A lower bound worked in full for thiirane (C₂H₄S), (4e, 4o)

The model geometry is C2v, with these bond lengths in Å: C1–C2 1.48; each C–S 1.81; C1–H1, C1–H2, C2–H3, C2–H4 1.09. Angle: H1–C1–C2 118°. Dihedral: S–C1–C2–H3 −107°. H is the Coulomb Hamiltonian of 4 electrons in the 4 natural orbitals of a ¹A₁ CASSCF/def2-SVP solution, with 14 inner orbitals (7 a₁, 1 a₂, 3 b₁, 3 b₂) kept full.

Orbitals (C2v labels; main atomic weights):
1 (a₁): σ(C–S); S 3p 50%, C 2p 44%
2 (b₂): σ(C–S); S 3p 60%, C 2p 34%
3 (b₂): σ*(C–S); C 2p 49%, S 3p 39%
4 (a₁): σ*(C–S); S 3p 44%, C 2p 29%

With E_pq = Σ_σ a†_pσ a_qσ, and leaving out the constant energy of the nuclei and inner orbitals, H = Σ h_pq E_pq + ½ Σ (pq|rs)(E_pq E_rs − δ_qr E_ps). The integrals below, rounded to whole millihartrees (mEh), define this finite model, whose lower bounds say nothing about the continuum. Those not related to them by permutation symmetry are zero.
h₁₁ = −1673, h₂₂ = −1613, h₃₃ = −1194, h₄₄ = −1144, h₁₄ = −38, h₂₃ = 26
(11|11) = 417, (22|22) = 428, (33|33) = 430, (44|44) = 458, (11|22) = 394, (11|33) = 404, (11|44) = 428, (22|33) = 410, (22|44) = 414, (33|44) = 423
(12|12) = 54, (13|13) = 71, (14|14) = 94, (23|23) = 100, (24|24) = 36, (34|34) = 74
(11|14) = 5, (11|23) = 16, (12|13) = 44, (12|24) = −18, (12|34) = −56, (13|24) = −31, (13|34) = −58, (14|22) = 6, (14|23) = −80, (14|33) = −15, (14|44) = 11, (22|23) = −11, (23|33) = 8, (23|44) = 8, (24|34) = 27

Enclose its lowest singlet energy E by a trial state and a certificate short enough to check.

Energy bounds are rounded outwards (lower ones down, upper ones up), and floors on eigenvalues and the certificate's constant are rounded down. Gaps come from the printed energies.

The determinant Φ with occupations |2200⟩ has E₀ = 2h₁₁ + 2h₂₂ + (11|11) + (22|22) + 4(11|22) − 2(12|12) = −4259. These orthogonal functions have its spin:
E₃₂E₄₁Φ, with squared norm 4 and coupling to Φ −2(13|24) + 4(14|23) = −258
E₃₂²Φ/2, with coupling to Φ (23|23) = 100, lies −2h₂₂ + 2h₃₃ − (22|22) + (33|33) − 4(11|22) + 4(11|33) + 2(12|12) − 2(13|13) = 846 above it
E₄₁²Φ/2, with coupling to Φ (14|14) = 94
E₃₁²Φ/2, with coupling to Φ (13|13) = 71
E₄₂²Φ/2, with coupling to Φ (24|24) = 36
On Φ and these, H − E₀ has the lower triangle [0; −258, 4738; 100, −208, 846; 94, −208, 0, 1215; 71, 174, 54, 74, 943; 36, 174, 74, 54, 0, 1024]. The coefficients 1, 0.05, −0.09, −0.06, −0.07, −0.03 give E ≤ −4259 − 35.2901/1.0275 ≤ −4293.34. Full CI, which is numerically exact, gives E ≤ −4298.802, so the correlation energy E₀ − E is 39.802 mEh.

On 4 electrons, H is a sum over pairs of K = (h + h′)/3 + v, where h and h′ act on the pair's two electrons and v is their repulsion. A singlet has on average 3 singlet and 3 triplet pairs. Each costs at least K's lowest eigenvalue for its spin (the D condition). The normalized pair 11 has 2×(−1673)/3 + 417 = −698.3, and 12 has (−1673 − 1613)/3 + 394 ± 54. Here are K's blocks, as rounded lower triangles, each with a floor on its eigenvalues that was proved by exact elimination.
Singlet 11, 14, 22, 23, 33, 44: [−698.3; −10.8, −417.0; 54.0, −25.5, −647.3; 62.2, −87.0, −3.3, −425.7; 71.0, −82.0, 100.0, 23.6, −366.0; 94.0, −2.4, 36.0, 38.2, 74.0, −304.7] ≥ −751.1
Singlet 12, 13, 24, 34: [−647.3; 68.7, −480.7; −24.7, −136.0, −469.0; −111.0, −85.7, 43.7, −282.3] ≥ −690.5
Triplet 12, 13, 24, 34: [−755.3; −19.3, −622.7; −11.3, 24.0, −541.0; 49.0, −30.3, −10.3, −430.3] ≥ −764.4
Triplet 14, 23: [−605.0; −25.0, −625.7] ≥ −642.5
So E ≥ −3×751.1 − 3×764.4 = −4546.5, a gap of 622% of the correlation energy.

Holes give the Q condition. The full shell has the Fock elements F₁₁ = −1673 + 417 + 2×394 − 54 + 2×404 − 71 + 2×428 − 94 = 977, F₂₂ = −1613 + 428 + 2×394 − 54 + 2×410 − 100 + 2×414 − 36 = 1061, F₃₃ = −1194 + 430 + 2×404 − 71 + 2×410 − 100 + 2×423 − 74 = 1465, F₄₄ = −1144 + 458 + 2×428 − 94 + 2×414 − 36 + 2×423 − 74 = 1640 and F₁₄ = 36, and the energy tr(h + F) = −481. Its 4 holes have −F for h and the same repulsion, and form 3 singlet and 3 triplet pairs.
Singlet 11, 14, 22, 23, 33, 44: [−234.3; −9.9, −350.3; 54.0, −25.5, −279.3; 62.2, −87.0, −15.6, −332.0; 71.0, −82.0, 100.0, 11.3, −546.7; 94.0, −1.4, 36.0, 38.2, 74.0, −635.3] ≥ −690.7
Singlet 12, 13, 24, 34: [−231.3; 60.0, −339.0; −24.0, −136.0, −450.3; −111.0, −85.0, 35.0, −538.0] ≥ −591.6
Triplet 12, 13, 24, 34: [−339.3; −28.0, −481.0; −12.0, 24.0, −522.3; 49.0, −31.0, −19.0, −686.0] ≥ −697.4
Triplet 14, 23: [−538.3; −25.0, −532.0] ≥ −560.4
So E ≥ −481 − 3×690.7 − 3×697.4 = −4645.3, a gap of 871%.

Subtracting squares first does better. Let γ_pq = ⟨E_pq⟩ and Γ_pq,rs = Σ_στ ⟨a†_pσ a†_qτ a_sτ a_rσ⟩ = Γ_qp,sr = Γ_rs,pq in a real state, so that ⟨H⟩ = Σ h_pq γ_pq + ½ Σ (pr|qs) Γ_pq,rs. ‖B‖² is ⟨B†B⟩ summed over any spin components, P†_pq = a†_p↑a†_q↓ + a†_q↑a†_p↓ (one term if p = q), T†_pq creates a normalized triplet pair, and σ_pq = a†_p σ a_q with Pauli's matrices.
s₁ = ‖P†₁₂ + 0.38P†₁₃ − 0.16P†₂₄ − 0.11P†₃₄‖² = 2.3642 − 1.1444γ₁₁ − 1.0256γ₂₂ − 0.1565γ₃₃ − 0.0377γ₄₄ + 0.4036γ₁₄ − 0.7952γ₂₃ + Γ₁₂,₁₂ + Γ₁₂,₂₁ + 0.1444Γ₁₃,₁₃ + 0.1444Γ₁₃,₃₁ + 0.0256Γ₂₄,₂₄ + 0.0256Γ₂₄,₄₂ + 0.0121Γ₃₄,₃₄ + 0.0121Γ₃₄,₄₃ + 0.76Γ₁₂,₁₃ − 0.32Γ₁₂,₂₄ + 0.76Γ₁₂,₃₁ − 0.22Γ₁₂,₃₄ − 0.32Γ₁₂,₄₂ − 0.22Γ₁₂,₄₃ − 0.1216Γ₁₃,₂₄ − 0.0836Γ₁₃,₃₄ − 0.1216Γ₁₃,₄₂ − 0.0836Γ₁₃,₄₃ + 0.0352Γ₂₄,₃₄ + 0.0352Γ₂₄,₄₃
s₂ = ‖P†₁₁ + 0.72P†₂₂ + 0.16P†₃₃ + 0.11P†₄₄‖² = 1.5561 − γ₁₁ − 0.5184γ₂₂ − 0.0256γ₃₃ − 0.0121γ₄₄ + 0.5Γ₁₁,₁₁ + 0.2592Γ₂₂,₂₂ + 0.0128Γ₃₃,₃₃ + 0.00605Γ₄₄,₄₄ + 0.72Γ₁₁,₂₂ + 0.16Γ₁₁,₃₃ + 0.11Γ₁₁,₄₄ + 0.1152Γ₂₂,₃₃ + 0.0792Γ₂₂,₄₄ + 0.0176Γ₃₃,₄₄
s₃ = ‖T†₁₃ − 0.67T†₂₄‖² = 4.3467 − 1.5γ₁₁ − 0.67335γ₂₂ − 1.5γ₃₃ − 0.67335γ₄₄ + 0.5Γ₁₃,₁₃ − 0.5Γ₁₃,₃₁ + 0.22445Γ₂₄,₂₄ − 0.22445Γ₂₄,₄₂ − 0.67Γ₁₃,₂₄ + 0.67Γ₁₃,₄₂
s₄ = ‖E₁₄ − 0.95E₂₃ − 0.21E₃₂ + 0.18E₄₁‖² = 0.0324γ₁₁ + 0.0441γ₂₂ + 0.9025γ₃₃ + γ₄₄ + 1.0324Γ₁₄,₄₁ + 0.9466Γ₂₃,₃₂ + 0.36Γ₁₁,₄₄ − 0.762Γ₁₂,₄₃ − 1.9756Γ₁₃,₄₂ + 0.399Γ₂₂,₃₃
s₅ = ‖E₁₃ − 0.67E₃₄ + 0.45E₂₁ + 0.08E₃₁‖² = 0.2089γ₁₁ + γ₃₃ + 0.4489γ₄₄ − 0.1072γ₁₄ + 0.2025Γ₁₂,₂₁ + 1.0064Γ₁₃,₃₁ + 0.4489Γ₃₄,₄₃ + 0.9Γ₁₁,₂₃ + 0.16Γ₁₁,₃₃ + 0.072Γ₁₂,₃₁ − 0.603Γ₁₃,₂₄ − 0.1072Γ₁₃,₃₄ − 1.34Γ₁₄,₃₃
s₆ = ‖σ₃₄ − 0.79σ₁₂ − 0.74σ₂₁ + 0.66σ₄₃‖² = 1.6428γ₁₁ + 1.8723γ₂₂ + 1.3068γ₃₃ + 3γ₄₄ − 2.3434Γ₁₂,₁₂ − 1.1717Γ₁₂,₂₁ − 2.8712Γ₃₄,₃₄ − 1.4356Γ₃₄,₄₃ − 3.5076Γ₁₁,₂₂ + 2.5228Γ₁₃,₂₄ + 5.0456Γ₁₃,₄₂ + 2.5568Γ₁₄,₂₃ + 5.1136Γ₁₄,₃₂ − 3.96Γ₃₃,₄₄
s₇ = ‖E₂₄ − 0.97E₁₃ − 0.08E₃₁ + 0.03E₄₂‖² = 0.0064γ₁₁ + 0.0009γ₂₂ + 0.9409γ₃₃ + γ₄₄ + 0.9473Γ₁₃,₃₁ + 1.0009Γ₂₄,₄₂ + 0.1552Γ₁₁,₃₃ − 0.2182Γ₁₂,₃₄ − 1.9448Γ₁₄,₃₂ + 0.06Γ₂₂,₄₄
s₈ = ‖P†₁₄ − 0.85P†₁₁ − 0.82P†₂₃ − 0.09P†₄₄‖² = 4.0754 − 1.7225γ₁₁ − 0.6724γ₂₂ − 0.6724γ₃₃ − 1.0081γ₄₄ + 1.88γ₁₄ + 0.36125Γ₁₁,₁₁ + Γ₁₄,₁₄ + Γ₁₄,₄₁ + 0.6724Γ₂₃,₂₃ + 0.6724Γ₂₃,₃₂ + 0.00405Γ₄₄,₄₄ − 1.7Γ₁₁,₁₄ + 1.394Γ₁₁,₂₃ + 0.0765Γ₁₁,₄₄ − 1.64Γ₁₄,₂₃ − 1.64Γ₁₄,₃₂ − 0.18Γ₁₄,₄₄ + 0.1476Γ₂₃,₄₄
s₉ = ‖P†₂₂ − 0.95P†₁₄ + 0.6P†₂₃ + 0.12P†₃₃‖² = 3.5394 − 0.9025γ₁₁ − 1.36γ₂₂ − 0.3744γ₃₃ − 0.9025γ₄₄ − 1.344γ₂₃ + 0.9025Γ₁₄,₁₄ + 0.9025Γ₁₄,₄₁ + 0.5Γ₂₂,₂₂ + 0.36Γ₂₃,₂₃ + 0.36Γ₂₃,₃₂ + 0.0072Γ₃₃,₃₃ − 1.9Γ₁₄,₂₂ − 1.14Γ₁₄,₂₃ − 1.14Γ₁₄,₃₂ − 0.228Γ₁₄,₃₃ + 1.2Γ₂₂,₂₃ + 0.12Γ₂₂,₃₃ + 0.144Γ₂₃,₃₃
s₁₀ = ‖E₁₃ + 0.92E₃₄ − 0.85E₂₁ + 0.08E₃₁‖² = 0.7289γ₁₁ + γ₃₃ + 0.8464γ₄₄ + 0.1472γ₁₄ + 0.7225Γ₁₂,₂₁ + 1.0064Γ₁₃,₃₁ + 0.8464Γ₃₄,₄₃ − 1.7Γ₁₁,₂₃ + 0.16Γ₁₁,₃₃ − 0.136Γ₁₂,₃₁ − 1.564Γ₁₃,₂₄ + 0.1472Γ₁₃,₃₄ + 1.84Γ₁₄,₃₃

In ⟨H⟩ − 98s₁ − 148.4s₂ − 115.9s₃ − 150.5s₄ − 62s₅ − 16.1s₆ − 85s₇ − 19s₈ − 16s₉ − 3s₁₀, these coefficients change:
constant: −2.3642×98 − 1.5561×148.4 − 4.3467×115.9 − 4.0754×19 − 3.5394×16 ≥ −1100.47
γ₁₁: −1673 + 1.1444×98 + 148.4 + 1.5×115.9 − 0.0324×150.5 − 0.2089×62 − 1.6428×16.1 − 0.0064×85 + 1.7225×19 + 0.9025×16 − 0.7289×3 ≈ −1238.44
γ₂₂: −1613 + 1.0256×98 + 0.5184×148.4 + 0.67335×115.9 − 0.0441×150.5 − 1.8723×16.1 − 0.0009×85 + 0.6724×19 + 1.36×16 ≈ −1359.84
γ₃₃: −1194 + 0.1565×98 + 0.0256×148.4 + 1.5×115.9 − 0.9025×150.5 − 62 − 1.3068×16.1 − 0.9409×85 + 0.6724×19 + 0.3744×16 − 3 ≈ −1284.09
γ₄₄: −1144 + 0.0377×98 + 0.0121×148.4 + 0.67335×115.9 − 150.5 − 0.4489×62 − 3×16.1 − 85 + 1.0081×19 + 0.9025×16 − 0.8464×3 ≈ −1341.05
γ₁₄: −76 − 0.4036×98 + 0.1072×62 − 1.88×19 − 0.1472×3 ≈ −145.07
γ₂₃: 52 + 0.7952×98 + 1.344×16 ≈ 151.43
Γ₁₁,₁₁: 208.5 − 0.5×148.4 − 0.36125×19 ≈ 127.44
Γ₁₂,₁₂: 394 − 98 + 2.3434×16.1 ≈ 333.73
Γ₁₂,₂₁: 54 − 98 − 0.2025×62 + 1.1717×16.1 − 0.7225×3 ≈ −39.86
Γ₁₃,₁₃: 404 − 0.1444×98 − 0.5×115.9 ≈ 331.9
Γ₁₃,₃₁: 71 − 0.1444×98 + 0.5×115.9 − 1.0064×62 − 0.9473×85 − 1.0064×3 ≈ −31.14
Γ₁₄,₁₄: 428 − 19 − 0.9025×16 = 394.56
Γ₁₄,₄₁: 94 − 1.0324×150.5 − 19 − 0.9025×16 ≈ −94.82
Γ₂₂,₂₂: 214 − 0.2592×148.4 − 0.5×16 ≈ 167.53
Γ₂₃,₂₃: 410 − 0.6724×19 − 0.36×16 ≈ 391.46
Γ₂₃,₃₂: 100 − 0.9466×150.5 − 0.6724×19 − 0.36×16 ≈ −61
Γ₂₄,₂₄: 414 − 0.0256×98 − 0.22445×115.9 ≈ 385.48
Γ₂₄,₄₂: 36 − 0.0256×98 + 0.22445×115.9 − 1.0009×85 ≈ −25.57
Γ₃₃,₃₃: 215 − 0.0128×148.4 − 0.0072×16 ≈ 212.99
Γ₃₄,₃₄: 423 − 0.0121×98 + 2.8712×16.1 ≈ 468.04
Γ₃₄,₄₃: 74 − 0.0121×98 − 0.4489×62 + 1.4356×16.1 − 0.8464×3 ≈ 65.56
Γ₄₄,₄₄: 229 − 0.00605×148.4 − 0.00405×19 ≈ 228.03
Γ₁₁,₁₄: 10 + 1.7×19 = 42.3
Γ₁₁,₂₂: 54 − 0.72×148.4 + 3.5076×16.1 ≈ 3.62
Γ₁₁,₂₃: 88 − 0.9×62 − 1.394×19 + 1.7×3 ≈ 10.81
Γ₁₁,₃₃: 71 − 0.16×148.4 − 0.16×62 − 0.1552×85 − 0.16×3 ≈ 23.66
Γ₁₁,₄₄: 94 − 0.11×148.4 − 0.36×150.5 − 0.0765×19 ≈ 22.04
Γ₁₂,₁₃: 32 − 0.76×98 = −42.48
Γ₁₂,₂₄: −36 + 0.32×98 = −4.64
Γ₁₂,₃₁: 88 − 0.76×98 − 0.072×62 + 0.136×3 ≈ 9.46
Γ₁₂,₃₄: −62 + 0.22×98 + 0.2182×85 ≈ −21.89
Γ₁₂,₄₂: 12 + 0.32×98 = 43.36
Γ₁₂,₄₃: −160 + 0.22×98 + 0.762×150.5 ≈ −23.76
Γ₁₃,₂₄: −112 + 0.1216×98 + 0.67×115.9 + 0.603×62 − 2.5228×16.1 + 1.564×3 ≈ −20.97
Γ₁₃,₃₄: −116 + 0.0836×98 + 0.1072×62 − 0.1472×3 ≈ −101.6
Γ₁₃,₄₂: −160 + 0.1216×98 − 0.67×115.9 + 1.9756×150.5 − 5.0456×16.1 ≈ −9.64
Γ₁₃,₄₃: −30 + 0.0836×98 ≈ −21.81
Γ₁₄,₂₂: −36 + 1.9×16 = −5.6
Γ₁₄,₂₃: −112 − 2.5568×16.1 + 1.64×19 + 1.14×16 ≈ −103.76
Γ₁₄,₃₂: −62 − 5.1136×16.1 + 1.9448×85 + 1.64×19 + 1.14×16 ≈ 70.38
Γ₁₄,₃₃: −116 + 1.34×62 + 0.228×16 − 1.84×3 ≈ −34.79
Γ₁₄,₄₄: 22 + 0.18×19 = 25.42
Γ₂₂,₂₃: −22 − 1.2×16 = −41.2
Γ₂₂,₃₃: 100 − 0.1152×148.4 − 0.399×150.5 − 0.12×16 ≈ 20.93
Γ₂₂,₄₄: 36 − 0.0792×148.4 − 0.06×85 ≈ 19.15
Γ₂₃,₃₃: 16 − 0.144×16 ≈ 13.7
Γ₂₃,₄₄: 54 − 0.1476×19 ≈ 51.2
Γ₂₄,₃₄: 16 − 0.0352×98 ≈ 12.55
Γ₂₄,₄₃: 54 − 0.0352×98 ≈ 50.55
Γ₃₃,₄₄: 74 − 0.0176×148.4 + 3.96×16.1 ≈ 135.14
Sharing each, unrounded, among its equal moments gives new integrals, and a new K.
Singlet 11, 14, 22, 23, 33, 44: [−570.75; −4.28, −560.08; 3.62, −3.96, −571.49; 7.65, −16.69, 6.56, −550.85; 23.66, −24.60, 20.93, 45.38, −430.09; 22.04, −16.22, 19.15, 36.20, 135.14, −437.98] ≥ −574.82
Singlet 12, 13, 24, 34: [−572.22; 8.73, −540.08; −4.82, −15.31, −540.39; −22.83, −85.88, 56.79, −341.45] ≥ −574.50
Triplet 12, 13, 24, 34: [−492.51; −0.73, −477.81; 0.18, −5.66, −489.25; 0.93, −15.72, 6.24, −472.56] ≥ −492.57
Triplet 14, 23: [−370.45; −87.07, −428.85] ≥ −491.49
So E ≥ −1100.47 − 3×574.82 − 3×492.57 = −4302.64, a gap of 9.6%, and with the short trial state −4302.64 ≤ E ≤ −4293.34.

What each square buys, with the weights optimized afresh each time:
square | E ≥ with those up to it | E ≥ with all but it
s₁ | −4467.0 | −4381.9
s₂ | −4438.9 | −4408.3
s₃ | −4403.7 | −4351.1
s₄ | −4384.1 | −4373.4
s₅ | −4352.4 | −4328.3
s₆ | −4341.5 | −4338.2
s₇ | −4324.7 | −4314.9
s₈ | −4314.4 | −4318.3
s₉ | −4302.1 | −4314.4
s₁₀ | −4301.8 | −4302.1

A semidefinite program over all squares of aa, a†a† and a†a (DQG) certifies −4299.752 (a gap of 2.4%, in 0.03 s). Adding T1 and T2′, the sums of two squares of cubic operators whose three-electron terms cancel, gives −4298.803 (exact but for rounding).